A one-dimensional atom ABC with contact forces

The real line holds one particle A of mass 5 and charge −1, one particle B of mass 4 and charge −1 and a fixed centre C of charge 1. H = Σpᵢ²/2mᵢ + Σgᵢⱼδ(xᵢ − xⱼ) over three pairs (ħ = 1), with the charges' products g(AB) = 1, g(AC) = −1 and g(BC) = −1. Is ABC stable, and where is the bottom E of its spectrum?

Decimal bounds, including those on the margin of stability, are rounded outwards (lower ones down, upper ones up). Percentages come from the printed bounds.

A pair of reduced mass μ has the cusp exp(−κ|x|), with κ = −μg: κ(AB) = −1 × 20/9 = −20/9, κ(AC) = 1 × 5 = 5 and κ(BC) = 1 × 4 = 4. So AC is bound at −½ × 5 × 1 = −5/2 and BC is bound at −½ × 4 × 1 = −2.

Share each particle's kinetic energy equally among its attractive pairs (one for A, one for B), which then have reduced masses μ(AC) = 5 and μ(BC) = 4. Dropping the AB repulsion leaves E ≥ −Σμg²/2 = −9/2 = −4.5000.

Barta: E is at least the least Hψ/ψ of any positive ψ. The product ψ of the three cusps cancels every δ, and decays in each gap at the rate a = Σκ of the pairs spanning it. With vᵢ = −∂ᵢ ln ψ/mᵢ, the three orderings up to reflection have
ordering | a | v | Hψ/ψ = −Σ½mv² | probability
ABC | 25/9, 9 | −5/9, −14/9, 0 | −125/162 − 392/81 = −101/18 | 8/61
ACB | 25/9, 16/9 | −5/9, 0, 4/9 | −125/162 − 32/81 = −7/6 | 81/122
BAC | 16/9, 9 | −4/9, −13/9, 0 | −32/81 − 845/162 = −101/18 | 25/122
The least value, in ABC and BAC, proves E ≥ −101/18 ≥ −5.6112. The probabilities go as 1/Πa, and averaging gives E ≤ −2921/1098 ≤ −2.6602.

The v need not be a gradient. Squaring ∂ᵢ + mᵢvᵢ proves E ≥ −max Σ½mv² whenever the separation speeds of two neighbours, before and after their exchange, add up to at least −2g: −2 for AB, 2 for AC and 2 for BC. The centre C keeps v = 0. The optimum rounds to this, with v reversed and negated in mirror images.
ordering | v | Σ½mv²
ABC | −0.19, −1.24, 0 | 3.16545
ACB | −0.89, 0, 0.76 | 3.13545
BAC | −0.16, −1.11, 0 | 3.13145
In ACB, for instance, AC has 0.89 + 1.11 = 2 with CAB and CB has 0.76 + 1.24 = 2 with ABC. Hence E ≥ −3.16545.

For an upper bound, let the rate in a gap depend freely on the two groups that it separates: a = 3.6 for A–BC, 2.3 for B–AC and 8.3 for C–AB.
ordering | probability | v | Σ½mv² | contacts Σga
ABC | 0.1620 | −0.72, −1.175, 0 | 4.057 | 3.6 − 8.3 = −4.7
ACB | 0.5845 | −0.72, 0, 0.575 | 1.957 | −3.6 − 2.3 = −5.9
BAC | 0.2535 | −0.575, −1.2, 0 | 4.261 | 2.3 − 8.3 = −6
The unrounded entries give E ≤ −2.8494, and sums of 3, 8 and 24 such functions give −2.8855, −2.9359 and −2.9414 (0.76 s).

Against E ≤ −2.9414, relative gaps are 53% for shared kinetic energy, 91% for Barta and 6.8% for the unrounded v, whose bound is −3.1411 (8 ms). Dropping the AB repulsion lowers that to −4.500. Uncertified, the optimum's multipliers (and the trial state) give probability 0.447 (0.539) to ACB, 0.320 (0.286) to BAC and 0.233 (0.175) to ABC, while ⟨δ⟩ is 0.42 (0.96) for AB, 3.98 (4.20) for AC and 2.73 (2.65) for BC.

Thresholds are −5/2 for B + AC, −2 for A + BC and 0 for C + AB. So ABC is stable, by at least 0.4414 and at most 0.6411, against B + AC.